Carrying a lower bound's operators from one geometry to the next: 4 electrons in 4 orbitals of methylcyclopropane with its C4–H11 and C4–H12 bonds stretched to 2.65 Å

Methylcyclopropane (C₄H₈, SMILES CC1CC1, with its heavy atoms numbered from the left), with its C4–H11 and C4–H12 bonds stretched from 1.08 to 2.65 Å. We keep 4 electrons in 4 atom-centred combinations of RHF/6-31G orbitals, and freeze the other 28. They are 1 = sp(C4), 2 = p(C4), 3 = s(H11), 4 = s(H12).

Let a_p and b_p remove an up and a down electron from orbital p, and E_pq = a_p†a_q + b_p†b_q. Then H = Σ h_pq E_pq + ½ Σ (pq|rs) (E_pq E_rs − δ_qr E_ps) is defined by these rounded integrals, with h_pq = h_qp and (pq|rs) = (qp|rs) = (rs|pq). Any others are set to zero. That can drop small repulsion integrals, apart from their mean field, which we add to h. With that and the rounding, this H is only a model of the active space. Energies are in millihartree.
h11 = −1559, h22 = −1251, h33 = −1025, h44 = −1022, h12 = 2, h13 = −47, h14 = −49, h23 = 21, h24 = −21, h34 = −18
(11|11) = 660, (11|22) = 553, (11|33) = 227, (11|44) = 227, (22|22) = 595, (22|33) = 217, (22|44) = 217, (33|33) = 584, (33|44) = 126, (44|44) = 583
(12|12) = 91, (13|13) = 2, (14|14) = 2, (23|23) = 4, (24|24) = 4
(11|13) = −10, (11|14) = −10, (11|23) = 13, (11|24) = −13, (11|34) = 4, (22|13) = −3, (22|14) = −2, (22|23) = 17, (22|24) = −17, (22|34) = 6, (33|12) = −29, (33|13) = −9, (33|14) = −2, (33|23) = 5, (33|24) = −2, (33|34) = 3, (44|12) = 29, (44|13) = −2, (44|14) = −9, (44|23) = 2, (44|24) = −5, (44|34) = 3
(12|23) = 7, (12|24) = 7

E₀ is the lowest energy of this finite-basis H for N↑ = 2 up and N↓ = 2 down electrons. Write u_p = a_p†a_p and d_p = b_p†b_p for the occupations. ⟨H⟩ is linear in the moments, the expectation values of normal-ordered products, which make up the reduced density matrices (RDMs). As H is real, we can take the state to be real, so that a product and its adjoint have the same moment. We also average every state over exchanging up and down, so that ⟨d1⟩ = ⟨u1⟩ and so on. Minimizing ⟨H⟩ over all values of the moments that meet a chosen set of necessary conditions is a semidefinite program, and gives a lower bound (the variational 2-RDM method, or bootstrap).

The N-representability conditions that we impose are:
- Sum rules: ⟨(N↑ − 2)X⟩ = ⟨(N↓ − 2)X⟩ = 0, where X is 1, a_p†a_q or b_p†b_q.
- Box bounds: a product of occupations has a moment between 0 and 1, and any other moment is within ±0.5.
- ⟨A†A⟩ ≥ 0 for each single operator A that is a product of one or two creators or annihilators.
- The square O†O has ⟨O†O⟩ ≥ 0 for every real combination O of the operators in a chosen basis, so that their moment matrix ⟨A†B⟩ is positive semidefinite. It has a block for each way of changing N↑ and N↓, up to exchanging them: a†a (with b†b and 1), a†b, aa, ba, a†a†, a†b†, a and a†. Complete blocks give the P (pair), Q (hole pair) and G (particle–hole) conditions.

This H is small enough to diagonalize, so we do that first. To make a trial state, we take the main kets of the exact lowest state, and optimize and round their amplitudes. This trial state, which we don't normalize, gives an upper bound. In its kets, pq creates the singlet pair a_p†b_q† + a_q†b_p†, and pp creates a_p†b_p†.
ψ = 100|11 34⟩ + 37|14 23⟩ − 24|13 44⟩ − 24|14 33⟩ + 19|11 23⟩ − 19|11 24⟩ − 19|22 34⟩ + 18|12 34⟩ − 8|11 33⟩ − 8|11 44⟩ + 8|23 44⟩ − 8|24 33⟩ − 6|13 22⟩ − 6|14 22⟩ − 6|33 44⟩ − 5|11 22⟩ − 5|12 33⟩ + 5|12 44⟩
Its energy is U ≈ −3542.510, and its correlation energy, counted from the determinant of its most occupied natural orbitals, is 158. The orbitals hold 1.70, 0.26, 1.02 and 1.02 electrons. By the gap we mean U minus the lower bound, and by a gain or loss a rise or fall of the lower bound. We also solve with complete blocks beforehand, and use that bound and E₀ to judge our progress and decide when to stop.

We start with the operators that act only within orbitals {1, 2} or {3, 4}:
Complete blocks: a, a†
Block a†a: 1, u1, a1†a2, a2†a1, u2, u3, a3†a4, a4†a3, u4, d1, b1†b2, b2†b1, d2, d3, b3†b4, b4†b3, d4
Block a†b: a1†b1, a1†b2, a2†b1, a2†b2, a3†b3, a3†b4, a4†b3, a4†b4
Block aa: a2a1, a4a3
Block ba: b1a1, b2a1, b1a2, b2a2, b3a3, b4a3, b3a4, b4a4
Block a†a†: a1†a2†, a3†a4†
Block a†b†: a1†b1†, a1†b2†, a2†b1†, a2†b2†, a3†b3†, a3†b4†, a4†b3†, a4†b4†
The bound is then −3933.

At each step we look for single operators or small groups that would rule out the current minimizer, and shortlist them, mainly by cheap estimates that use ψ. We try each candidate by solving again, and keep the one that raises the bound most per operator. Those that we show or work through are picked afterwards: the winner, and a sample that favours large gains and violations. Choices are made before rounding, and ties or very near ties are broken arbitrarily. Gains, losses and computed bounds follow from the rounded gaps, so a very small gain or loss shows as zero. Moments, matrix entries, weights and other diagnostics are each rounded from unrounded values, so they can disagree in the last digits, or show as zero when small. Numbers are computed in floating point unless they are called proved. Proved bounds are rounded outwards, and the windows between them come from the printed numbers, as do percentages. By the minimizer we mean the optimal moments, taken near their analytic centre if they aren't unique.

In tables, O combines the new operators, and perhaps some already in the basis, so that its square has a negative average at the minimizer.

Steps 1 to 5, showing only what we keep:
step | gap | add | O | ⟨O†O⟩ | in ψ | gain
1 | 390 | a3†a2 | a3†a2 + 0.8 a1†a2 + 0.8 b1†b2 | −1.4 | 0.11 | 89
2 | 301 | b2†b4 | b2†b4 − 0.7 u1 + 0.7 u3 | −1.3 | 0.77 | 92
3 | 209.3 | b2†b3 | d2 + b2†b3 − 0.6 b2†b1 − 0.5 u3 | −0.31 | 0.51 | 53.0
4 | 156.3 | a4†a2 | a1†a2 + a4†a2 − 0.5 d4 | −0.38 | 0.094 | 35.7
5 | 120.6 | b4a1 | b4a4 − 0.7 b4a1 | −0.43 | 0.13 | 20.1

The dual solution is a certificate: it writes ⟨H⟩ as the bound plus nonnegative terms, such as weighted squares. A term's slack is its value in ψ, so the slacks add up to the gap and show where the bound, or ψ, falls short. In a tight certificate, an operator's square can therefore have a large weight only if the operator nearly annihilates ψ. A certificate's split into squares isn't unique, so squares that we quote in different places can come from different splits. If a square averages to −v at the minimizer, forcing it up to zero should raise the bound by about kv²/2, where k is its stiffness. A new operator often gains more than that, since it allows other squares too. One extra solve gives the stiffness of every square: 1/k = gᵀ(∇²Φ)⁻¹g, where g is the gradient of that average with respect to the independent moments, and Φ = −μ Σ log det is the interior-point solver's barrier, summed over the blocks and scalar inequalities, at the central path's point with μ = gap/200.

Step 6. The gap is 100.5. We try 43 candidates, and show 6.
Terms with most slack, taking at most one from each block: the square of a1† + 0.51 a4† + 0.5 a3† + … with weight 205 has 26; the square of d3 + 0.96 d4 + 0.94 u3 − 2.1 + … with weight 250 has 20.
The off-diagonal moments that lower the minimizer's energy most, relative to ψ, are ⟨a1†a4⟩ = 0.30 (0.15 in ψ; coefficient −196 in ⟨H⟩, counting every term with this moment), ⟨a1†a3⟩ = 0.29 (0.15 in ψ; coefficient −188 in ⟨H⟩), ⟨d1a1†a3⟩ = 0.5 (0.13 in ψ; coefficient −40 in ⟨H⟩) and ⟨d3a1†a3⟩ = 0.5 (0.11 in ψ; coefficient −36 in ⟨H⟩).
add | lowest eigenvector of the enlarged matrix | eigenvalue −v | eigenvector's square in ψ | k | kv²/2 | gain
a1†a3 | 0.7 a1†a3 − 0.3 d1 + 0.3 d4 + 0.3 d2 + … | −0.51 | 0.15 | 220 | 29 | 16.8
a3†a1 | 0.6 a3†a1 − 0.4 d3 + 0.3 d2 + 0.3 d4 + … | −0.46 | 0.18 | 170 | 18 | 15.2
b1†b3 | 0.7 b1†b3 − 0.3 u1 + 0.3 u2 − 0.3 u3 + … | −0.53 | 0.14 | 220 | 31 | 17.2
b3†b1 | 0.6 b3†b1 − 0.4 u3 + 0.3 u2 − 0.3 d3 + … | −0.46 | 0.18 | 200 | 21 | 14.7
a4†b1 | 0.7 a4†b1 − 0.5 a4†b3 + 0.4 a1†b1 − 0.3 a4†b4 + … | −0.45 | 0.10 | 85 | 8.6 | 6.0
b2a4 | 0.5 b2a4 − 0.5 b2a1 + 0.4 b3a3 − 0.3 b2a2 + … | −0.087 | 0.058 | 22 | 0.1 | 0.2
We keep b1†b3, which moves an electron from s(H11) to sp(C4). To see why b1†b3 and b4†b3 go together, note that b1†b3|13 44⟩ = b4†b3|11 34⟩. These kets have amplitudes −24 and 100 in ψ, so they cancel in b1†b3 + 0.24 b4†b3. Its square averages to 0.084 in ψ, against 0.12 for b1†b3 alone. The new certificate has b1†b3 in the square of b1†b3 + 0.44 b4†b3 − 0.37 u1 − 0.32 u3 + …, with weight 38, and its cross terms with b1†b3 supply −28 of the coefficient −40 of ⟨d1a1†a3⟩ in ⟨H⟩.

Step 7. The gap is 83.3. We try 45 candidates, and show 8.
add | eigenvector | −v | in ψ | k | kv²/2 | gain
a1†a4 | 0.7 a1†a4 − 0.3 d1 + 0.3 a3†a4 + 0.3 u4 + … | −0.27 | 0.084 | 61 | 2.2 | 18.6
a3†a1 | 0.5 a3†a1 − 0.5 u3 − 0.5 d3 + 0.4 u1 + … | −0.15 | 0.081 | 1100 | 12 | 21.7
b1†b4 | 0.7 b1†b4 + 0.3 u4 − 0.3 u1 − 0.3 d1 + … | −0.24 | 0.071 | 230 | 6.6 | 19.7
b3†b1 | 0.5 b3†b1 − 0.5 u3 − 0.4 d3 + 0.3 d1 + … | −0.17 | 0.10 | 280 | 4.0 | 19.8
a4†b1 | 0.6 a4†b1 + 0.5 a1†b1 − 0.4 a4†b4 − 0.3 a4†b3 + … | −0.29 | 0.12 | 120 | 5.0 | 5.7
b3a2 | 0.6 b3a2 − 0.5 b4a4 + 0.4 b2a2 + 0.3 b3a3 + … | −0.085 | 0.035 | 540 | 2.0 | 2.0
a1†b4† | 0.7 a4†b4† + 0.7 a1†b4† + 0.2 a3†b4† + 0.2 a2†b1† + … | −0.21 | 0.012 | 430 | 9.5 | 16.4
a2†b4† | 0.6 a4†b4† + 0.6 a3†b3† + 0.4 a2†b1† + 0.4 a2†b4† + … | −0.049 | 0.027 | 100 | 0.1 | 1.6
We keep a3†a1, which moves an electron from sp(C4) to s(H11).

Steps 8 to 19, showing only what we keep:
step | gap | add | O | ⟨O†O⟩ | in ψ | gain
8 | 61.6 | a1†b4† | a4†b4† + 0.8 a1†b4† | −0.37 | 0.015 | 24.1
9 | 37.5 | a4†a1 | d4 − 0.9 u1 + 0.9 u4 − 0.7 a4†a1 − 0.4 b1†b3 − 0.3 a3†a1 | −0.072 | 0.13 | 6.1
10 | 31.4 | a2†a3 | d2 + 0.9 u2 + 0.8 a2†a3 + 0.8 b2†b3 − 0.4 b2†b4 | −0.16 | 0.52 | 6.4
11 | 25.03 | a2†a4 | u2 − a2†a4 + 0.9 d2 − 0.8 b2†b4 − 0.5 b1†b3 + 0.3 a2†a1 | −0.15 | 0.62 | 6.23
12 | 18.80 | a1†a4 | a1†a4 − 0.9 a3†a2 + 0.7 b1†b3 − 0.6 u3 + 0.5 a3†a4 | −0.20 | 0.14 | 4.09
13 | 14.71 | b3†b1 | u3 + d3 − 0.6 a3†a1 − 0.6 b3†b1 − 0.5 u1 − 0.5 d1 | −0.041 | 0.13 | 3.13
14 | 11.58 | b4†b1 | u4 + d4 − 0.6 a4†a1 − 0.6 b4†b1 − 0.5 u1 − 0.5 d1 | −0.031 | 0.13 | 1.99
15 | 9.59 | a1†a3 | a1†a3 − b1†b3 + 0.2 u3 − 0.2 d3 | −0.064 | 0.059 | 1.19
16 | 8.40 | a2†b4† | a4†b4† + 0.6 a2†b1† + 0.6 a3†b3† + 0.5 a2†b4† − 0.3 a3†b4† | −0.029 | 0.038 | 0.89
17 | 7.51 | a3†b2† | a3†b3† − 0.7 a1†b2† − 0.6 a1†b4† − 0.4 a3†b2† − 0.3 a3†b4† | −0.032 | 0.024 | 0.57
18 | 6.94 | b3a2 | b2a2 + 0.5 b3a2 + 0.4 b3a3 + 0.2 b1a1 | −0.017 | 0.0073 | 0.41
19 | 6.53 | a2†b3† | a3†b3† − 0.2 a3†b2† − 0.15 a2†b3† − 0.1 a3†b4† + 0.04 a2†b2† | −0.0044 | 0.0011 | 0.66

With 19 operators added, the gap is 5.87. We stop here, and accept this gap against the 4.18 that complete blocks would leave. We try removing each operator in turn, and drop 23 that add little. We keep these, with a gap of 6.29:
Block a†a: all but u1, u2, b1†b4, d2, b3†b2 and b4†b2
Block a†b: a1†b1, a1†b2, a2†b2, a3†b3, a3†b4, a4†b3, a4†b4
Block ba: b1a1, b1a2, b2a2, b3a2
Block a†b†: all but a1†b3†, a3†b1†, a4†b1†, a4†b2† and a4†b3†

The sum-of-squares certificate for the conditions that we chose, rounded to rational numbers and verified in exact arithmetic, proves E₀ ≥ −3548.80. These are some of its main squares:
weight | operator | slack
381 | u4 + 0.77 d4 + 0.34 u3 − 1.21 + … | 1.2
324 | u3 + 0.8 d3 + 0.32 a1†a3 − 0.93 + … | 1.3
128 | a1†b1† + 0.25 a2†b2† − 0.15 a1†b2† − 0.12 a3†b2† + … | 0.5
120 | a1†a2 + 0.41 b1†b2 + 0.23 a4†a2 + 0.2 b2†b1 + … | 0.5
Note that a1†b1†|22 34⟩ = a2†b2†|11 34⟩. These kets have amplitudes −19 and 100 in ψ, so they cancel in a1†b1† + 0.19 a2†b2†. Its square averages to 0.013 in ψ, against 0.035 for a1†b1† alone.
Note that a1†a2|22 34⟩ = b2†b1|11 34⟩. These kets have amplitudes −19 and 100 in ψ, so they cancel in a1†a2 + 0.19 b2†b1. Its square averages to 0.035 in ψ, against 0.057 for a1†a2 alone.

With the trial state, we have proved −3548.80 ≤ E₀ ≤ −3542.51, a window of 6.29, or 4.0% of ψ's correlation energy. Our earlier diagonalization gave E₀ ≈ −3542.64, so the lower bound is off by 6.16 and the upper by 0.13.

The next geometry: 4 electrons in 4 orbitals of methylcyclopropane with its C4–H11 and C4–H12 bonds stretched to 2.15 Å. The orbitals are now 1 = sp(C4→H12), 2 = sp(C4→H11), 3 = s(H11), 4 = s(H12). We number each geometry's orbitals to match the last as well as we can, by their names, integrals and mean-field density, and carry each operator over by those numbers. H now has these integrals:
h11 = −1418, h22 = −1412, h33 = −1118, h44 = −1118, h12 = −102, h13 = −3, h14 = −82, h23 = −82, h24 = −3, h34 = −7
(11|11) = 654, (11|22) = 523, (11|33) = 227, (11|44) = 297, (22|22) = 652, (22|33) = 298, (22|44) = 227, (33|33) = 627, (33|44) = 148, (44|44) = 630
(12|12) = 42, (14|14) = 7, (23|23) = 7
(11|12) = 9, (11|13) = 8, (11|14) = −13, (11|23) = −21, (22|12) = 11, (22|14) = −19, (22|23) = −13, (22|24) = 8, (33|12) = 6, (33|13) = −6, (33|14) = −3, (33|23) = −9, (33|24) = 2, (33|34) = 3, (44|12) = 4, (44|13) = 2, (44|14) = −8, (44|23) = −4, (44|24) = −5, (44|34) = 3
(12|13) = −4, (12|24) = −3

As before, we first diagonalize H, solve with complete blocks, and make a trial state:
ψ = 50|14 23⟩ + 28|14 33⟩ + 27|23 44⟩ + 23|11 23⟩ + 23|14 22⟩ + 16|11 33⟩ + 16|22 44⟩ − 13|11 34⟩ − 12|22 34⟩ + 11|33 44⟩ + 10|11 22⟩ + 7|13 44⟩ + 7|24 33⟩ − 5|11 24⟩ − 4|13 22⟩ + 3|12 33⟩ + 3|12 44⟩
Its energy is U ≈ −3603.280, and its correlation energy, counted from the determinant of its most occupied natural orbitals, is 111. The orbitals hold 0.98, 0.96, 1.03 and 1.03 electrons.

With the same 49 operators, the bound is −3612.05 and the gap is 8.77. This is what removing some of them would lose, for the last H and for this one:
operator | loss before | loss now
a1†a2 | 1.69 | 3.55
a4†a2 | 10.91 | 0.65
a4†a3 | 0.14 | 0.67
b2†b4 | 1.42 | 0.16
d4 | 32.4 | 64.9
a4†b3 | 0.36 | 0.00
a3†b3† | 2.83 | 3.70
a4†b4† | 4.80 | 8.66

Steps 1 and 2, showing only what we keep:
step | gap | add | O | ⟨O†O⟩ | in ψ | gain
1 | 8.77 | b1a4 | b1a1 + 0.8 b2a2 − 0.5 b1a4 − 0.4 b1a2 − 0.4 b3a2 | −0.063 | 0.019 | 1.94
2 | 6.83 | b2a1 | b1a1 − 0.4 b1a4 − 0.3 b1a2 − 0.2 b2a1 | −0.0094 | 0.0037 | 1.86

Step 3. The gap is 4.97. We try 30 candidates, and show 8.
Off the diagonal, the energy is lowered most by ⟨a1†b2†b1a2⟩ = −0.05 (0.00 in ψ; coefficient 84 in ⟨H⟩), ⟨d2a1†a4⟩ = 0.198 (0.188 in ψ; coefficient −76 in ⟨H⟩) and ⟨a1†b1†b2a2⟩ = 0.011 (0.019 in ψ; coefficient 84 in ⟨H⟩).
add | eigenvector | −v | in ψ | k | kv²/2 | gain
u1 | 0.6 u1 + 0.5 d1 − 0.3 a1†a4 − 0.3 + … | −0.0058 | 0.0062 | 20000 | 0.34 | 0.53
u2 | 0.5 u2 − 0.5 d1 − 0.2 b2†b1 − 0.2 a2†a1 + … | −0.0054 | 0.0048 | 21000 | 0.31 | 0.53
b4†b2 | 0.6 b4†b2 − 0.5 a4†a2 − 0.3 b4†b3 + 0.3 a4†a3 + … | −0.052 | 0.034 | 180 | 0.24 | 0.30
a1†b4, a3†b2 | 0.7 a1†b4 − 0.6 a3†b2 + 0.3 a4†b4 + 0.2 a3†b3 + … | −0.037 | 0.0094 | 450 | 0.31 | 0.33
a2†b3 | 0.7 a2†b3 − 0.5 a4†b4 − 0.4 a1†b1 − 0.2 a2†b2 + … | −0.026 | 0.0079 | 290 | 0.10 | 0.09
a3†b2, a4†b1 | 0.7 a4†b1 + 0.6 a3†b2 − 0.2 a4†b4 − 0.2 a3†b3 + … | −0.046 | 0.0048 | 400 | 0.42 | 0.36
b3a3, b4a4 | 0.6 b4a4 − 0.5 b3a3 + 0.4 b3a2 − 0.4 b1a4 + … | −0.021 | 0.0026 | 540 | 0.12 | 0.16
b2a4 | 0.8 b2a2 − 0.4 b2a1 − 0.3 b3a2 + 0.2 b2a4 + … | −0.0048 | 0.0064 | 11000 | 0.13 | 0.26
We keep u1, which counts the up electrons in sp(C4→H12).

Step 4. The gap is 4.44. We try 33 candidates, and show 6.
add | eigenvector | −v | in ψ | k | kv²/2 | gain
b1†b4 | 0.5 b1†b4 − 0.5 a1†a4 + 0.3 u3 − 0.3 a4†a2 + … | −0.0047 | 0.0079 | 3000 | 0.03 | 0.06
b4†b2 | 0.6 b4†b2 − 0.5 a4†a2 − 0.3 b4†b3 + 0.3 a4†a3 + … | −0.044 | 0.036 | 160 | 0.15 | 0.22
a2†b3 | 0.7 a2†b3 − 0.5 a4†b4 − 0.4 a1†b1 − 0.2 a2†b2 + … | −0.029 | 0.0067 | 270 | 0.11 | 0.13
a3†b2, a4†b1 | 0.7 a4†b1 + 0.6 a3†b2 − 0.2 a4†b4 − 0.2 a3†b3 + … | −0.054 | 0.0047 | 460 | 0.67 | 0.47
b2a4 | 0.6 b2a2 + 0.5 b1a1 − 0.4 b2a1 + 0.2 b2a4 + … | −0.0022 | 0.0042 | 27000 | 0.07 | 0.16
a3†b1† | 0.8 a3†b3† + 0.3 a2†b3† − 0.2 a3†b1† + 0.2 a3†b2† + … | −0.0020 | 0.0058 | 15000 | 0.03 | 0.07
We keep a3†b2 and a4†b1. Note that a4†b1|11 23⟩ = a4†b4|14 23⟩. These kets have amplitudes 23 and 50 in ψ, so they cancel in a4†b1 − 0.46 a4†b4. Its square averages to 0.015 in ψ, against 0.10 for a4†b1 alone. The new certificate has a4†b1 in the square of a4†b1 − 0.57 a4†b4 + 0.54 a3†b2 − 0.04 a4†b3 + …, with weight 14, and its cross terms with a4†b1 supply 1.3 of the coefficient 8 of ⟨d4a1†a3⟩ in ⟨H⟩.

Step 5. The gap is 3.97. We try 29 candidates, and show 8.
Slack in each block or other part of the certificate, leaving out any that rounds to zero: a†a 3.05, a†b 0.15, ba 0.27, a†b† 0.50.
Terms with most slack: the square of u3 + 0.87 d4 + 0.82 u4 − 1.75 + … with weight 251 has 1.3; the square of a4†b4† + 0.8 a1†b4† + 0.72 a1†b1† + 0.29 a2†b2† + … with weight 40 has 0.33; the square of b2a2 + 0.92 b1a1 − 0.49 b1a2 − 0.41 b3a2 + … with weight 54 has 0.27.
add | eigenvector | −v | in ψ | k | kv²/2 | gain
b1†b4 | 0.6 b1†b4 − 0.5 a1†a4 − 0.3 a4†a2 − 0.2 d1 + … | −0.0059 | 0.0054 | 3200 | 0.06 | 0.08
a1†b4 | 0.7 a1†b4 − 0.5 a3†b2 + 0.4 a3†b3 − 0.3 a1†b1 + … | −0.024 | 0.0065 | 530 | 0.15 | 0.18
a2†b3 | 0.6 a2†b3 − 0.6 a4†b1 + 0.3 a3†b3 − 0.2 a1†b1 + … | −0.019 | 0.0061 | 590 | 0.11 | 0.12
b3a3 | 0.5 b3a3 − 0.5 b3a2 + 0.5 b2a2 + 0.4 b1a1 + … | −0.0022 | 0.0032 | 2400 | 0.01 | 0.00
b2a4 | 0.7 b2a2 + 0.5 b1a1 − 0.3 b1a2 + 0.1 b2a4 + … | −0.0010 | 0.0018 | 56000 | 0.03 | 0.06
b4a4 | 0.5 b4a4 + 0.5 b1a1 − 0.5 b1a4 + 0.4 b2a2 + … | −0.0023 | 0.0031 | 1700 | <0.01 | 0.00
a3†b1† | 0.5 a3†b3† + 0.5 a4†b4† − 0.3 a3†b4† − 0.3 a3†b1† + … | −0.0045 | 0.0059 | 6200 | 0.06 | 0.14
a3†b1†, a4†b1† | 0.5 a1†b4† − 0.5 a4†b1† + 0.4 a3†b3† − 0.3 a3†b1† + … | −0.0068 | 0.0055 | 5400 | 0.12 | 0.26
We keep a1†b4, which moves an electron from s(H12) to sp(C4→H12) and flips its spin. Note that a1†b4|23 44⟩ = a1†b1|14 23⟩. These kets have amplitudes 27 and 50 in ψ, so they cancel in a1†b4 − 0.54 a1†b1. Its square averages to 0.014 in ψ, against 0.12 for a1†b4 alone. The new certificate has a1†b4 in the square of a1†b4 − 0.83 a4†b1 − 0.53 a1†b1 + 0.39 a4†b4 + …, with weight 10, and its cross terms with a1†b4 supply −7.8 of the coefficient −32 of ⟨d4a1†a4⟩ in ⟨H⟩.

With 6 operators added, the gap is 3.79. We stop here, and accept this gap against the 2.582 that complete blocks would leave. We try removing each operator in turn, and drop a3†a4, a1†b2, a2†b2, a3†b4, a4†b3 and a4†b4, which add little. The gap is then 3.99.

The sum-of-squares certificate for the conditions that we chose, rounded to rational numbers and verified in exact arithmetic, proves E₀ ≥ −3607.27. These are some of its main squares:
weight | operator | slack
456 | d4 + 0.75 u4 + 0.48 d1 − 1.42 + … | 0.87
389 | u3 + 0.68 d3 − 0.48 a3†a2 − 0.81 + … | 0.93
115 | u4 − 0.79 d1 + 0.41 a1†a4 − 0.26 a4†a1 + … | 0.57
74 | u1 + 0.52 d1 + 0.46 a4†a1 − 0.57 + … | 0.40

With the trial state, we have proved −3607.27 ≤ E₀ ≤ −3603.28, a window of 3.99, or 3.6% of ψ's correlation energy. Our earlier diagonalization gave E₀ ≈ −3603.39, so the lower bound is off by 3.88 and the upper by 0.11.

The next geometry: two C–H σ bonds of methylcyclopropane with its C4–H11 and C4–H12 bonds stretched to 1.80 Å. H now has these integrals:
h11 = −1548, h22 = −1547, h33 = −1222, h44 = −1220, h12 = −116, h13 = −10, h14 = −136, h23 = −136, h24 = −9, h34 = −12
(11|11) = 692, (11|22) = 552, (11|33) = 262, (11|44) = 348, (22|22) = 690, (22|33) = 348, (22|44) = 262, (33|33) = 668, (33|44) = 173, (44|44) = 668
(12|12) = 48, (13|13) = 2, (14|14) = 9, (23|23) = 9, (24|24) = 2
(11|12) = 17, (11|13) = 10, (11|14) = −13, (11|23) = −23, (11|34) = 2, (22|12) = 17, (22|14) = −22, (22|23) = −12, (22|24) = 10, (22|34) = 2, (33|12) = 9, (33|13) = −10, (33|14) = −5, (33|23) = −6, (33|24) = 6, (44|12) = 9, (44|13) = 6, (44|14) = −6, (44|23) = −5, (44|24) = −9
(12|13) = −4, (12|24) = −4, (14|23) = 2

As before, we first diagonalize H, solve with complete blocks, and make a trial state:
ψ = 50|14 23⟩ + 32|14 33⟩ + 31|11 23⟩ + 31|14 22⟩ + 31|23 44⟩ + 23|11 33⟩ + 23|22 44⟩ + 17|11 22⟩ + 16|33 44⟩ − 9|11 34⟩ − 8|22 34⟩ + 5|13 44⟩ − 4|11 24⟩ − 4|13 22⟩ + 4|24 33⟩ + 3|12 44⟩
Its energy is U ≈ −4034.184, and its correlation energy, counted from the determinant of its most occupied natural orbitals, is 79. The orbitals hold 1.00, 0.99, 1.00 and 1.00 electrons, each rounded separately.

With the same 49 operators, the bound is −4038.31 and the gap is 4.13. This is what removing some of them would lose, for the last H and for this one:
operator | loss before | loss now
1 | 53.3 | 28.1
a2†a4 | 0.52 | 2.67
b3†b1 | 0.55 | 0.47
b2a2 | 4.01 | 2.34
a1†b4† | 0.99 | 0.91
a3†b4† | 0.21 | 0.09

We add nothing here, and accept this gap against the 2.846 that complete blocks would leave. We try removing each operator in turn, and drop a3†b3, which adds little. The gap is then 4.14.

The sum-of-squares certificate for the conditions that we chose, rounded to rational numbers and verified in exact arithmetic, proves E₀ ≥ −4038.33. These are some of its main squares:
weight | operator | slack
562 | u3 + 0.5 d3 − 0.46 a3†a2 − 0.86 + … | 0.68
486 | d4 + 0.68 u4 + 0.59 d1 − 1.26 + … | 0.71
185 | u4 − 0.58 d1 + 0.46 a1†a4 − 0.33 + … | 0.42
96 | u1 + 0.51 d1 − 0.43 a1†a4 − 0.7 + … | 0.28
The operator u3 − a3†a2 takes an electron from the antibonding combination of s(H11) and sp(C4→H11), φ3 − φ2 (where φ_p is orbital p), which holds only 0.05 up electrons. So its square averages to only 0.10 in ψ, against 0.50 for u3 alone.

With the trial state, we have proved −4038.33 ≤ E₀ ≤ −4034.18, a window of 4.15, or 5.3% of ψ's correlation energy. Our earlier diagonalization gave E₀ ≈ −4035.16, so the lower bound is off by 3.17 and the upper by 0.98.

The next geometry: two C–H σ bonds of methylcyclopropane with its C4–H11 and C4–H12 bonds stretched to 1.25 Å. H now has these integrals:
h11 = −1829, h22 = −1827, h33 = −1417, h44 = −1415, h12 = −140, h13 = −30, h14 = −314, h23 = −314, h24 = −30, h34 = −31
(11|11) = 778, (11|22) = 622, (11|33) = 340, (11|44) = 454, (22|22) = 776, (22|33) = 454, (22|44) = 340, (33|33) = 774, (33|44) = 230, (44|44) = 774
(12|12) = 62, (13|13) = 5, (14|14) = 12, (23|23) = 12, (24|24) = 5
(11|12) = 23, (11|13) = 20, (11|14) = −6, (11|23) = −24, (11|24) = 4, (11|34) = −2, (22|12) = 23, (22|13) = 4, (22|14) = −24, (22|23) = −5, (22|24) = 20, (22|34) = −2, (33|12) = 17, (33|13) = −21, (33|14) = −7, (33|23) = 10, (33|24) = 13, (33|34) = −4, (44|12) = 17, (44|13) = 13, (44|14) = 11, (44|23) = −7, (44|24) = −20, (44|34) = −4
(12|13) = −5, (12|14) = 3, (12|23) = 3, (12|24) = −5, (13|23) = −2, (14|24) = −2

As before, we first diagonalize H, solve with complete blocks, and make a trial state:
ψ = 50|14 23⟩ + 43|11 23⟩ + 43|14 22⟩ + 35|11 22⟩ + 35|14 33⟩ + 35|23 44⟩ + 34|11 33⟩ + 33|22 44⟩ + 22|33 44⟩ − 2|11 34⟩ + 2|12 34⟩ − 2|22 34⟩ − |11 24⟩ − |11 44⟩ − |13 22⟩ − |22 33⟩
Its energy is U ≈ −5147.532, and its correlation energy, counted from the determinant of its most occupied natural orbitals, is 41. The orbitals hold 1.08, 1.07, 0.93 and 0.92 electrons.

With the same 48 operators, the bound is −5149.959 and the gap is 2.427. This is what removing some of them would lose, for the last H and for this one:
operator | loss before | loss now
a1†a2 | 4.58 | 3.34
a1†a3 | 0.37 | 0.273
u3 | 34.7 | 8.92
a4†a1 | 15.67 | 19.58
a3†b2 | 1.35 | 2.42
b1a1 | 2.44 | 0.91
b2a1 | 0.41 | 0.022
a2†b1† | 0.43 | 0.086
a2†b2† | 4.86 | 2.81

Step 1. The gap is 2.427. We try 33 candidates, and show 7.
Slack by part: a†a 1.69, a†b 0.34, ba 0.10, a†b† 0.30.
Off the diagonal, the energy is lowered most by ⟨a1†b2†b1a2⟩ = −0.019 (−0.007 in ψ; coefficient 124 in ⟨H⟩), ⟨a1†b1†b2a2⟩ = −0.009 (−0.002 in ψ; coefficient 124 in ⟨H⟩) and ⟨d2a1†a4⟩ = 0.2626 (0.2610 in ψ; coefficient −96 in ⟨H⟩).
add | eigenvector | −v | in ψ | k | kv²/2 | gain
b3†b2 | 0.4 a1†a4 + 0.4 d3 − 0.4 b3†b2 − 0.3 u1 + … | −0.0010 | 0.00040 | 9200 | 0.005 | 0.026
b4†b2 | 0.5 b4†b2 + 0.5 a4†a2 + 0.3 a1†a2 + 0.3 b1†b2 + … | −0.016 | 0.0048 | 370 | 0.047 | 0.102
a2†b2 | 0.5 a3†b2 − 0.5 a1†b4 + 0.5 a2†b2 − 0.4 a4†b1 + … | −0.0048 | 0.0017 | 2000 | 0.023 | 0.031
a2†b2, a2†b3 | 0.6 a1†b4 + 0.5 a2†b3 − 0.5 a2†b2 + 0.2 a4†b1 + … | −0.010 | 0.0006 | 4600 | 0.23 | 0.532
a2†b3 | 0.6 a1†b4 + 0.5 a2†b3 + 0.4 a3†b2 − 0.4 a1†b1 + … | −0.0057 | 0.00072 | 16000 | 0.26 | 0.226
b3a3 | 0.6 b3a3 − 0.5 b3a2 + 0.5 b1a1 − 0.4 b1a4 + … | −0.0012 | 0.00073 | 27000 | 0.019 | 0.045
a4†b2† | 0.5 a1†b2† + 0.5 a2†b1† + 0.5 a2†b4† + 0.4 a4†b2† + … | −0.0095 | 0.0055 | 620 | 0.028 | 0.056
We keep a2†b2 and a2†b3. The operator a2†b2 − 1.1 a2†b3 takes an electron from the antibonding combination of sp(C4→H11) and s(H11), φ2 − 1.1φ3, which holds only 0.014 down electrons. So its square averages to only 0.015 in ψ, against 0.30 for a2†b2 alone. The new certificate has a2†b2 in the square of a2†b2 − 0.8 a2†b3 + 0.51 a3†b2 + 0.17 a1†b1 + …, with weight 231, and its cross terms with a2†b2 supply −369 of the coefficient −1256 of ⟨a2†a3⟩ in ⟨H⟩.

With 2 operators added, the gap is 1.895. We stop here, and accept this gap against the 1.165 that complete blocks would leave. We try removing each operator in turn, and drop b2a1 and a3†b4†, which add little. The gap is then 1.929.

The sum-of-squares certificate for the conditions that we chose, rounded to rational numbers and verified in exact arithmetic, proves E₀ ≥ −5149.461. These are some of its main squares:
weight | operator | slack
840 | u3 − 0.48 a3†a2 + 0.45 a2†a3 − 1 + … | 0.15
684 | d4 + 0.85 d1 + 0.6 u4 − 1.26 + … | 0.22
564 | u1 − 0.49 a1†a4 + 0.36 a4†a1 − 0.67 + … | 0.29
134 | u4 + 0.7 a1†a4 − 0.59 d1 + 0.58 a2†a1 + … | 0.50

With the trial state, we have proved −5149.461 ≤ E₀ ≤ −5147.531, a window of 1.930, or 4.7% of ψ's correlation energy. Our earlier diagonalization gave E₀ ≈ −5147.659, so the lower bound is off by 1.802 and the upper by 0.128.

Here is a summary, with the gap that each H has if we give it the final basis, or complete blocks:
C4–H11 in Å | gap at first | added | dropped | kept | gap then | with the final basis | with complete blocks
2.65 | 390 | 19 | 23 | 49 | 6.29 | 7.51 | 4.18
2.15 | 8.77 | 6 | 6 | 49 | 3.99 | 5.01 | 2.582
1.8 | 4.13 | 0 | 1 | 48 | 4.14 | 4.43 | 2.846
1.25 | 2.427 | 2 | 2 | 48 | 1.929 | 1.929 | 1.165